Density-matrix bounds for trisilane (H₃SiSiH₂SiH₃) as its Si–Si bonds stretch, (8e, 8o)

The model geometry is C2v, with these bond lengths in Å: Si1–Si2, Si2–Si3 2.31; Si1–H1, Si1–H2, Si3–H7, Si3–H8 1.47; Si1–H3, Si3–H6 1.46; Si2–H4, Si2–H5 1.47. Angles: Si3–Si2–Si1 116°, H4–Si2–Si1 109°, H3–Si1–Si2 114°, H1–Si1–Si2 112°. Dihedrals: H1–Si1–Si2–Si3 −59°, Si3–Si2–Si1–H3 180°, H4–Si2–Si1–H3 about −57°. From there Si1–Si2 and Si2–Si3 are set to r = 2, 2.31, 2.8, 3.3, 3.9, 4.6 and 5.8 Å, the pieces moving rigidly. At each point H is the Coulomb Hamiltonian of 8 electrons in the 8 natural orbitals of a ¹A₁ CASSCF/6-31G solution, with 21 inner orbitals (9 a₁, 2 a₂, 3 b₁, 7 b₂) kept full. This finite model is defined by its integrals in double precision, and its lower bounds say nothing about the continuum.

Orbitals at 2.31 Å (C2v labels; main atomic weights):
1 (a₁): σ(Si–Si, Si–H); Si2 3s 54%, Si1/Si3 3p 24%
2 (b₂): σ(Si–Si); Si2 3p 46%, Si1/Si3 3p 41%
3 (a₁): σ(Si–Si, Si–H); Si2 3p 45%, H4/H5 1s 33%
4 (b₁): σ(Si2–H4, Si2–H5); H4/H5 1s 54%, Si2 3p 44%
5 (a₁): σ*(Si2–H4, Si2–H5); H4/H5 1s 41%, Si2 3s 39%
6 (b₁): σ*(Si2–H4, Si2–H5); Si2 3p 52%, H4/H5 1s 45%
7 (a₁): σ*(Si–Si); Si2 3p 41%, Si1/Si3 3p 27%
8 (b₂): σ*(Si–Si); Si2 3p 49%, Si1/Si3 3p 29%

E(r) is H's lowest singlet eigenvalue, in millihartree (mEh) from −871.252 hartree. The correlation energy will mean its depth below the restricted Hartree–Fock solution of H that is reached from Φ, the closed-shell determinant of these orbitals with most weight in that state. How do the lower bounds hold up along this path, and do MP2 or coupled cluster fall below them?

Energy bounds are rounded outwards (lower ones down, upper ones up), and MP2, CCSD and CCSD(T) energies towards E. The bounds' gaps, and the percentages that follow, come from the printed numbers.

⟨H⟩ is linear in the one- and two-electron density matrices (the moments), so its minimum under conditions that every state obeys is a lower bound, here certified in interval arithmetic. The minimizing moments are called the optimum. With annihilators a, occupations n = a†a and their total N, ⟨B†B⟩ ≥ 0 for any linear combination B of monomials aa (D), a†a† (Q) or a†a (G). For aaa (T1) or a†aa (T2), the three-electron terms cancel in ⟨B†B + BB†⟩ ≥ 0. The moments are spin-invariant, and obey the sum rules ⟨X(N − 8)⟩ = ⟨XS_z⟩ = 0 for X = 1 or a†a.

Full CI gives the trial state Ψ (¹A₁), which is numerically exact, so the gaps below are the lower bounds' own slack.
r | natural occupations | weight of Φ | correlation energy | E ≤
2 Å | 1.99 1.99 1.98 1.97 0.03 0.03 0.01 0.01 | 0.96 | 47.1 | 40.347
2.31 Å | 1.98 1.98 1.97 1.97 0.03 0.03 0.02 0.02 | 0.96 | 53.4 | −53.846
2.8 Å | 1.98 1.97 1.95 1.94 0.07 0.05 0.03 0.03 | 0.92 | 68.8 | −23.464
3.3 Å | 1.98 1.97 1.87 1.84 0.18 0.11 0.03 0.03 | 0.84 | 92.4 | 42.671
3.9 Å | 1.98 1.97 1.72 1.56 0.47 0.26 0.03 0.03 | 0.65 | 134 | 96.662
4.6 Å | 1.98 1.97 1.89 1.07 0.93 0.11 0.03 0.03 | 0.48 | 185 | 117.322
5.8 Å | 1.98 1.97 1.94 1.00 1.00 0.05 0.03 0.03 | 0.48 | 214 | 117.832

Lower bounds, with each gap as a share of the correlation energy:
r | DQ | DQG | DQG+T1 | DQG+T1+T2
2 Å | −40.7 (172%) | 26.66 (29%) | 37.82 (5.4%) | 40.250 (0.21%)
2.31 Å | −151.5 (183%) | −70.58 (31%) | −56.82 (5.6%) | −53.986 (0.26%)
2.8 Å | −146.9 (179%) | −42.82 (28%) | −27.54 (5.9%) | −23.739 (0.40%)
3.3 Å | −132.6 (190%) | 21.8 (23%) | 37.23 (5.9%) | 42.172 (0.54%)
3.9 Å | −158 (190%) | 75.6 (16%) | 90.16 (4.9%) | 95.970 (0.52%)
4.6 Å | −188 (165%) | 100.54 (9.1%) | 112.26 (2.7%) | 116.928 (0.21%)
5.8 Å | −225 (160%) | 107.38 (4.9%) | 115.22 (1.2%) | 117.761 (0.033%)
mean seconds | 0.05 | 0.1 | 0.2 | 1.6

Next is the DQG optimum, uncertified. An eigenvalue is the least value of a condition's mean square over B with coefficients of norm 1 (– if above −10⁻⁵). At 4.6 Å another singlet is so close that the optimum may resemble a mixture of states.
r | DQG gap | largest difference from Ψ's occupations | T1 eigenvalue | T2 eigenvalue | gap closed by T1
2 Å | 13.687 | 0.0098 | −0.0082 | −0.014 | 82%
2.31 Å | 16.734 | 0.014 | −0.012 | −0.020 | 82%
2.8 Å | 19.356 | 0.016 | −0.017 | −0.025 | 79%
3.3 Å | 20.871 | 0.018 | −0.020 | −0.031 | 74%
3.9 Å | 21.062 | 0.020 | −0.028 | −0.037 | 69%
4.6 Å | 16.782 | 0.21 | −0.021 | −0.031 | 70%
5.8 Å | 10.452 | 0.11 | −0.015 | −0.021 | 75%

At 2.31 Å, Ψ has the leading weights |22220000⟩ 0.955, |22111100⟩ 0.0066, |22200200⟩ 0.0048 (digits are occupations of that point's natural orbitals, in order). The DQG optimum violates T1, for example on orbitals 1 [σ(Si–Si, Si–H)], 6 [σ*(Si2–H4, Si2–H5)] and 8 [σ*(Si–Si)]. For B = a₈↓a₆↑a₁↑ (braces are anticommutators), {B†, B} = n₁↑n₆↑n₈↓ + (1−n₁↑)(1−n₆↑)(1−n₈↓) = 1 − n₁↑ − n₆↑ − n₈↓ + n₁↑n₆↑ + n₁↑n₈↓ + n₆↑n₈↓ has the mean 0.005 in Ψ, but −0.003 in that optimum. Alone, this inequality gives E ≥ −70.48, closing 0.6% of the gap.

That optimum also violates T2, for example on orbitals 1 [σ(Si–Si, Si–H)], 2 [σ(Si–Si)] and 6 [σ*(Si2–H4, Si2–H5)]. For B = a†₂↓a₆↓a₁↑, {B†, B} = n₁↑(1−n₂↓)n₆↓ + (1−n₁↑)n₂↓(1−n₆↓) = n₂↓ − n₁↑n₂↓ + n₁↑n₆↓ − n₂↓n₆↓ has the mean 0.005 in Ψ, but −0.003 in that optimum. Alone, this inequality gives E ≥ −70.50, closing 0.5% of the gap.

At 3.9 Å, where the DQG gap is largest in mEh, Ψ has the leading weights |22220000⟩ 0.649, |22111100⟩ 0.126, |22202000⟩ 0.095. The DQG optimum violates T1, for example on orbitals 3, 4 [σ(Si–Si)] and 5 [σ*(Si–Si)]. Take B₁ = a₄↓a₄↑a₃↑ and B₂ = a₅↓a₅↑a₃↑.
rounded mean of | Ψ | DQG
{B₁†, B₁} = n₃↑n₄↑n₄↓ + (1−n₃↑)(1−n₄↑)(1−n₄↓) = 1 − n₃↑ − n₄↑ − n₄↓ + n₃↑n₄↑ + n₃↑n₄↓ + n₄↑n₄↓ | 0.689 | 0.688
{B₂†, B₂} = n₃↑n₅↑n₅↓ + (1−n₃↑)(1−n₅↑)(1−n₅↓) | 0.103 | 0.080
{B₁†, B₂} = [n₃↑ + (1−n₃↑)]a†₄↑a†₄↓a₅↓a₅↑ = a†₄↑a†₄↓a₅↓a₅↑ | −0.262 | −0.255
In the last column the cross term's size exceeds the Cauchy–Schwarz limit √(0.688×0.080) = 0.235. For B = B₁ + 3B₂, ⟨B†B + BB†⟩ = 0.688 + 9×0.080 − 6×0.255 = −0.122, against 0.044 in Ψ. Alone, this 2×2 block gains next to nothing.

That optimum also violates T2, for example on orbitals 4 [σ(Si–Si)] and 5, 6 [σ*(Si–Si)]. Take B₁ = a†₄↓a₆↑a₅↑ and B₂ = a†₅↓a₆↑a₄↑.
rounded mean of | Ψ | DQG
{B₁†, B₁} = (1−n₄↓)n₅↑n₆↑ + n₄↓(1−n₅↑)(1−n₆↑) = n₄↓ − n₄↓n₅↑ − n₄↓n₆↑ + n₅↑n₆↑ | 0.690 | 0.698
{B₂†, B₂} = n₄↑(1−n₅↓)n₆↑ + (1−n₄↑)n₅↓(1−n₆↑) | 0.103 | 0.084
{B₁†, B₂} = −[n₆↑ + (1−n₆↑)]a†₅↑a†₅↓a₄↓a₄↑ = −a†₅↑a†₅↓a₄↓a₄↑ | 0.262 | 0.255
In the last column the cross term's size exceeds the Cauchy–Schwarz limit √(0.698×0.084) = 0.242. For B = B₁ − 3B₂, ⟨B†B + BB†⟩ = 0.698 + 9×0.084 − 6×0.255 = −0.076, against 0.045 in Ψ. Alone, this 2×2 block gains next to nothing.

At 5.8 Å, Ψ has the leading weights |22220000⟩ 0.476, |22202000⟩ 0.474, |22020200⟩ 0.011. The DQG optimum violates T1, for example on orbitals 1 [σ(Si2–H4, Si2–H5)], 4 [nonbonding] and 8 [σ*(Si2–H4, Si2–H5)]. For B = a₈↓a₄↑a₁↑, {B†, B} = n₁↑n₄↑n₈↓ + (1−n₁↑)(1−n₄↑)(1−n₈↓) = 1 − n₁↑ − n₄↑ − n₈↓ + n₁↑n₄↑ + n₁↑n₈↓ + n₄↑n₈↓ has the mean 0.006 in Ψ, but −0.005 in that optimum. Alone, this inequality gains next to nothing.

MP2, CCSD (iterated from the CISD amplitudes) and CCSD(T) are floating-point values for the same H, on the restricted Hartree–Fock solution that Φ relaxes to. A value below a lower bound is marked with the first rung that shows it. Unmarked values lie above E.
r | HOMO–LUMO gap (hartree) | MP2 | CCSD | CCSD(T)
2 Å | 0.86 | 55.7 | 40.55 | 40.410
2.31 Å | 0.69 | −36.0 | −53.53 | −53.733
2.8 Å | 0.46 | 1.6 | −22.65 | −23.14
3.3 Å | 0.31 | 80.7 | 45.0 | 43.65
3.9 Å | 0.20 | 159.5 | 104.1 | 99.4
4.6 Å | 0.10 | 181.0 | 115.65 < DQG+T1+T2 | 112.9 < DQG+T1+T2
5.8 Å | 0.06 | 62.3 < DQG | 118.11 | 117.837
CCSD is below this H's exact energy at 4.6 Å, by at least 116.928 − 115.65 = 1.278 mEh (0.69% of the correlation energy). CCSD(T) is below this H's exact energy at 4.6 Å, by at least 116.928 − 112.9 = 4.028 mEh (2.2% of the correlation energy). MP2 is below this H's exact energy at 5.8 Å, by at least 117.761 − 62.3 = 55.461 mEh (26% of the correlation energy).

One point's lower bound and another's upper bound enclose E(5.8 Å) − E(2.31 Å), which the trial energies put at 171.678.
conditions | at least | at most | width over that
DQG | 107.38 − (−53.846) = 161.226 | 117.832 − (−70.58) = 188.412 | 16%
DQG+T1 | 115.22 − (−53.846) = 169.066 | 117.832 − (−56.82) = 174.652 | 3.3%
DQG+T1+T2 | 117.761 − (−53.846) = 171.607 | 117.832 − (−53.986) = 171.818 | 0.12%
DQG proves that 2.31 Å is the lowest of these points in this orbital space, whereas DQ cannot rule out 2.8 Å, 3.3 Å, 3.9 Å, 4.6 Å or 5.8 Å.